Effective mass along ∇x from the ground state's density, in a tetragonal lattice with space group P4/n

In the infinite continuum, H = −∇² + (∇²√ρ)/√ρ has ground state √ρ, where

ρ = 1 − 0.5 C₁ − 0.35 C₂
C₁ = sin x sin y cos z
C₂ = sin(2x − y) sin z − sin(x + 2y) sin z

The coordinates are the phases of the reciprocal basis vectors, in which ∇² = ∂x² + ∂y² + 1.5∂z². For small k along ∇x the lowest band is φ|k|². Bound φ = m/m*, which is also a mean-field condensate's superfluid fraction at this density.

Bounds and percentage ranges are rounded outwards (lower limits down, upper ones up). Percentages come from the printed numbers.

For periodic u, the state √ρ exp(iκ(x + u)) has energy κ²J, where J = ⟨ρ|∇(x + u)|²⟩ is a mean over the cell. The best u is exact to order κ², so φ = min J. Subdividing the cell proves 0.13 ≤ ρ ≤ 1.87, so φ ≥ 0.13. By Cauchy–Schwarz, any conserved current also gives a lower bound. A uniform one gives φ ≥ 1/⟨1/ρ⟩ ≥ 0.88, and straight streamlines (Leggett) the mean of each line's harmonic mean, φ ≥ 0.89. At fixed x, ρ averages to 1, so no u(x) improves on φ ≤ 1.

Any u has a residual r = ∇·ρ∇(x + u), and correcting it would lower J by exactly ⟨r (−∇·ρ∇)⁻¹ r⟩. Replacing ρ there by its extremes puts the minimum between J − R/0.13 and J − R/1.87, where R = ⟨r (−∇²)⁻¹ r⟩. These 28 waves are needed, with −∇²f = tf:

wave | t | mean square
f₁ = sin(x + y) cos z | 3.5 | 1/4
f₂ = sin(x − y) cos z | 3.5 | 1/4
f₃ = cos(2x − y) sin z | 6.5 | 1/4
f₄ = cos(x + 2y) sin z | 6.5 | 1/4
f₅ = sin 2x | 4 | 1/2
f₆ = sin 2y | 4 | 1/2
f₇ = cos x sin 2z | 7 | 1/4
f₈ = cos y sin 2z | 7 | 1/4
f₉ = sin(2x + 2y) | 8 | 1/2
f₁₀ = sin(2x − 2y) | 8 | 1/2
f₁₁ = sin(3x + y) | 10 | 1/2
f₁₂ = sin 2x cos 2z | 10 | 1/4
f₁₃ = sin(x − 3y) | 10 | 1/2
f₁₄ = sin 2y cos 2z | 10 | 1/4
f₁₅ = cos(2x + y) sin 2z | 11 | 1/4
f₁₆ = cos(x − 2y) sin 2z | 11 | 1/4
f₁₇ = sin(2x + 2y) cos 2z | 14 | 1/4
f₁₈ = sin(2x − 2y) cos 2z | 14 | 1/4
f₁₉ = cos 3x sin 2z | 15 | 1/4
f₂₀ = cos 3y sin 2z | 15 | 1/4
f₂₁ = sin(3x + y) cos 2z | 16 | 1/4
f₂₂ = sin(x − 3y) cos 2z | 16 | 1/4
f₂₃ = cos(3x − 2y) sin 2z | 19 | 1/4
f₂₄ = cos(2x + 3y) sin 2z | 19 | 1/4
f₂₅ = sin(4x − 2y) | 20 | 1/2
f₂₆ = sin(2x + 4y) | 20 | 1/2
f₂₇ = sin(4x − 2y) cos 2z | 26 | 1/4
f₂₈ = sin(2x + 4y) cos 2z | 26 | 1/4

∇x·∇C₁ = 0.5 f₁ − 0.5 f₂ and ∇x·∇C₂ = 2 f₃ − f₄. So u = 0 has r = −0.25 f₁ + 0.25 f₂ − 0.7 f₃ + 0.35 f₄ and R = 0.25²×(1/4)/3.5 + 0.25²×(1/4)/3.5 + 0.7²×(1/4)/6.5 + 0.35²×(1/4)/6.5 ≈ 0.03249, giving 0.750 ≤ φ ≤ 0.983, which gains nothing from below. Next vary u in f₁, f₂, f₃ and f₄.

−∇·(C₁∇f₁) = (1/4) f₅ + (1/4) f₆ − (1/2) f₉ + (5/8) f₁₂ + (5/8) f₁₄ − (7/8) f₁₇
−∇·(C₂∇f₁) = −(1/2) f₈ + f₁₆ − (3/2) f₁₉ + 2 f₂₄
−∇·(C₁∇f₂) = −(1/4) f₅ + (1/4) f₆ + (1/2) f₁₀ − (5/8) f₁₂ + (5/8) f₁₄ + (7/8) f₁₈
−∇·(C₂∇f₂) = (1/2) f₇ + f₁₅ − (3/2) f₂₀ − 2 f₂₃
−∇·(C₁∇f₃) = (5/8) f₇ − (7/8) f₁₆ − (9/8) f₁₉ + (11/8) f₂₃
−∇·(C₂∇f₃) = −(5/4) f₁₁ + (5/4) f₁₃ + 2 f₂₁ − 2 f₂₂ + (5/2) f₂₅ − (13/4) f₂₇
−∇·(C₁∇f₄) = −(5/8) f₈ + (7/8) f₁₅ + (9/8) f₂₀ − (11/8) f₂₄
−∇·(C₂∇f₄) = (5/4) f₁₁ + (5/4) f₁₃ − 2 f₂₁ − 2 f₂₂ − (5/2) f₂₆ + (13/4) f₂₈

With coefficients c₁, c₂, c₃ and c₄, J = 1 + 0.125 c₁ − 0.125 c₂ + 0.35 c₃ − 0.175 c₄ + 0.875 c₁² + 0.875 c₂² + 1.625 c₃² + 1.625 c₄². Near its minimum, u = −0.07 f₁ + 0.07 f₂ − 0.11 f₃ + 0.05 f₄ has J ≈ 0.9676 and
r = −0.005 f₁ + 0.005 f₂ + 0.015 f₃ + 0.025 f₄ − 0.0175 f₅ − 0.022125 f₇ − 0.003375 f₈ + 0.0175 f₉ + 0.0175 f₁₀ + 0.07 f₁₁ − 0.04375 f₁₂ − 0.02625 f₁₃ + 0.046375 f₁₅ + 0.023625 f₁₆ + 0.030625 f₁₇ + 0.030625 f₁₈ + 0.098625 f₁₉ − 0.008625 f₂₀ − 0.112 f₂₁ + 0.042 f₂₂ − 0.124625 f₂₃ − 0.083375 f₂₄ − 0.09625 f₂₅ − 0.04375 f₂₆ + 0.125125 f₂₇ + 0.056875 f₂₈.
Then R ≈ 0.00170 (its largest parts being 14% from f₁₁, 14% from f₂₅ and 12% from f₂₃), so 0.954 ≤ φ ≤ 0.967. The best u has the symmetry of ∇x·∇ρ, and all such waves up to a cutoff give:

symmetrized waves in u | J ≤ | φ ≥ | φ ≤ | width/(1 − φ) | time
14 with t ≤ 6.5 | 0.968 | 0.954 | 0.967 | 38% | 1 ms
34 with t ≤ 11 | 0.9671 | 0.9575 | 0.9664 | 26% | 1 ms
76 with t ≤ 19.5 | 0.9663 | 0.9618 | 0.9660 | 12% | 2 ms
174 with t ≤ 34 | 0.96560 | 0.96513 | 0.96556 | 1.2% | 6 ms
382 with t ≤ 58 | 0.965520 | 0.965455 | 0.965516 | 0.18% | 12 ms

So 1.035715 ≤ m*/m ≤ 1.035782. Second order in ρ − 1 gives 1 − 0.03249, which is provably too high, by 5.7% to 6.0% of 1 − φ. Along ∇z, φ lies in [0.9705, 0.9706], so that direction is lighter.

Changing the modulation gives:

ρ | second order | certified φ
1 − 0.25 C₁ − 0.175 C₂ | 0.9919 | [0.9917, 0.9918]
1 − 0.35 C₂ | 0.9764 | [0.9753, 0.9754]
1 − 0.5 C₁ | 0.9911 | [0.9908, 0.9909]